Weighted clusters for the spin-1 bilinear-biquadratic model on the Kekulé honeycomb lattice, J = (−1, −0.2), b = 1.5

Spins 1 sit on the infinite Kekulé honeycomb lattice. Its 2D cell has six sites (A1 to A6), and A6(0,−1) is A6 shifted by (0,−1) cells. Each cell's nine bonds form two symmetry classes:
class 1, J₁ = −1: A1–A2, A1–A4, A2–A3, A3–A6, A4–A5, A5–A6 (making hexagons)
class 2, J₂ = −0.2: A1–A6(0,−1), A2–A5(1,−1), A3–A4(1,0) (making dimers)
H = Σ J [Sᵢ·Sⱼ + b (Sᵢ·Sⱼ)²] counts each bond once, with b = 1.5 and ħ = 1. Bound the ground-state energy per site, e.

Bounds are rounded outwards (lower ones down, upper ones up), and a tiny safety margin can shift even round values. Gaps and percentages come from the printed numbers.

Let c₁, c₂ be the means of ⟨S·S⟩ over each class and q₁, q₂ those of ⟨(S·S)²⟩ over each class. Then e = −c₁ − 0.1 c₂ − 1.5 q₁ − 0.15 q₂. One bond has S·S = −2, −1, 1 at total spin 0, 1, 2, with levels −4, −0.5, −2.5 in class 1; −0.8, −0.1, −0.5 in class 2. Term by term, e ≥ −4 − (1/2) × 0.8 = −4.4000.

Any state bounds e from above. These repeat a unit along the given cell vectors, perhaps with commuting or disjoint gates on top, so that interval arithmetic can evaluate them on the infinite lattice.
optimized unit | repeated by | e ≤
six unentangled spins | (1,0) (0,1) | −3.3 + 10⁻⁶
three 6-site clusters | (1,0) (1,−3) | −3.5089
three 6-site clusters joined by nine 2-site gates | (1,0) (1,−3) | −3.5089

For Anderson's cluster bound, spread one cell's total couplings, −6 for c₁, −0.6 for c₂, −9 for q₁ and −0.9 for q₂, over the matching terms in a cluster, to make an operator W. Averaged over its symmetry copies, ⟨W⟩ = 6e in the ground state, so e ≥ λ/6 for its lowest eigenvalue λ. The weights can be tuned, and other terms added with weights that cancel over equivalent places, since neither changes that average. These are six of 32 clusters tried with tuned weights, each the best trade-off of bound and simplicity in its size range, except III, picked as a weaker contrast:
I, A1 with its three neighbours: A1, A6(0,−1), A2, A4
II, a class-2 bond with three of its four neighbours: A1, A6(0,−1), A4, A2, A5(0,−1)
III, a hexagon: A1, A4, A3(−1,0), A2(−1,0), A5(0,−1), A6(0,−1)
IV, A1 with its three neighbours and three further sites: A1, A6(0,−1), A2, A4, A3, A5, A6
V, A1 with its three neighbours and four further sites: A1, A6(0,−1), A2, A4, A3, A5, A6, A1(0,1)
VI, a class-1 bond with its four neighbours and four further sites: A1, A2, A3, A4, A6(0,−1), A5(1,−1), A5, A6, A3(−1,0), A4(1,0)

The table has certified lower bounds on e, with the number of free weights in brackets. The gap is from a row's best bound to the best trial state's energy, relative to 1.3089, that state's depth below the infinite-temperature energy −2.2.
cluster | sites | bonds by class | equal weights | tuned weights | added pair terms | added four-site terms | gap | seconds
I | 4 | 2+1 | −3.7067 | none free | none free | none free | 15% | <0.1
II | 5 | 3+1 | −3.8105 | −3.6729 (4) | −3.6573 (8) | −3.6573 (9) | 11% | 0.1
III | 6 | 3+3 | −4.2045 | none free | none free | none free | 53% | <0.1
IV | 7 | 6+1 | −3.5694 | −3.5621 (4) | −3.5607 (12) | −3.5605 (29) | 3.9% | 0.8
V | 8 | 6+2 | −3.5634 | −3.5620 (2) | −3.5607 (6) | −3.5605 (15) | 3.9% | 1
VI | 10 | 6+4 | −3.5492 | −3.5482 (8) | −3.5476 (30) | not run | 3.0% | 62
On VI, tuned weights close 2.5% of the gap from −3.5492 and added pair terms 1.5%. The 5 sites of II beat the 6 of III by 0.5472.

Number the sites of IV from 1 to 7. Each row's terms share its weight evenly.
for | terms | equal weight | mean in a ground state of that W | tuned weight
c₁ | 1–3, 1–4 | −2 | −0.586 | −2.6
c₁ | 3–5, 4–6 | −2 | −0.770 | −2.5
c₁ | 5–7, 6–7 | −2 | −0.735 | −0.9
c₂ | 1–2 | −0.6 | −0.421 | −0.6
q₁ | 1–3, 1–4 | −3 | 2.523 | −4.2
q₁ | 3–5, 4–6 | −3 | 2.720 | −3.3
q₁ | 5–7, 6–7 | −3 | 2.675 | −1.5
q₂ | 1–2 | −0.9 | 2.329 | −0.9
Equal weights let q₁ be 2.523 on 1–3 but 2.720 on the equivalent 3–5. Tuning gives these two terms the weights −2.1 and −1.7, and both means become 2.643 in a mixture of the tuned W's lowest states. For total Sᶻ = 0, 1, 2, 3, 4, W's lowest levels are −21.3731, −21.3731, −20.6574, −20.6574, −19.2294, and no other sector goes below the least of them. With these rounded weights, interval Cholesky factorization proves W ≥ −21.3731, so e ≥ −3.5622. The table's −3.5621 comes from a separate certificate, with the weights tuned to seven decimals.

That optimum still tells apart operators that the lattice makes equivalent. Added terms equalize the set below, the best of up to four tried, using one of the eight further free weights.
added terms | mean beforehand | weight
(S·S)² on 1–7 | 1.967 | −0.12
(S·S)² on 3–6, 4–5 | 2.043 | 0.12
The eight earlier weights are now −2.53, −2.71, −0.76, −0.6, −4.19, −3.45, −1.36, −0.9. With this rounding, W ≥ −21.3678, so e ≥ −3.5613, a gain of 0.0009. The table's −3.5607 comes from a separate certificate, with all twelve free weights tuned to seven decimals.

The best lower bound is the table's entry for VI with added pair terms, whose certificate isn't printed. So −3.5476 ≤ e ≤ −3.5089, which is 0.2089 to 0.2476 below the unentangled state's −3.3. Diagonalizing 12 sites with periods (1,0) (1,−2) gives an uncertified −3.5557, which the lower bound rules out for the infinite lattice.
uncertified mean | optimum of cluster VI | best trial state | difference × coefficient in e
c₁ | −0.7141 | −0.8005 | 0.0864
c₂ | −0.0641 | 0.0000 | −0.0064
q₁ | 2.6606 | 2.7396 | −0.1185
q₂ | 1.8472 | 1.3333 | 0.0771
The last column adds up to 0.0386, which differs from cluster VI's gap of 0.0387 owing to rounding.

Retuning cluster V, without added terms, at other values of b gives these bounds, beside its uncertified means:
b | e ≥ | c₁ | c₂ | q₁ | q₂
0 | −1.1001 | 1.00 | 1.00 | 1.00 | 1.00
0.5 | −1.6501 | 1.00 | 1.00 | 1.00 | 1.00
1 | −2.2001 | 0.21 | 0.21 | 1.79 | 1.79
2 | −5.0175 | −0.86 | −0.22 | 2.76 | 1.94
2.5 | −6.5023 | −0.94 | −0.21 | 2.80 | 1.87
3.5 | −9.5022 | −1.01 | −0.23 | 2.83 | 1.81
Used as a trial state at another b, the original ground state has energy e + (−q₁ − 0.1 q₂)(b − 1.5), which can't be below that row's bound. Since e ≤ −3.5089, b = 2.5 gives q₁ + 0.1 q₂ ≤ (−6.5023 + 3.5089)/(−1) ≤ 2.994 and b = 1 gives q₁ + 0.1 q₂ ≥ (−2.2001 + 3.5089)/0.5 ≥ 2.617.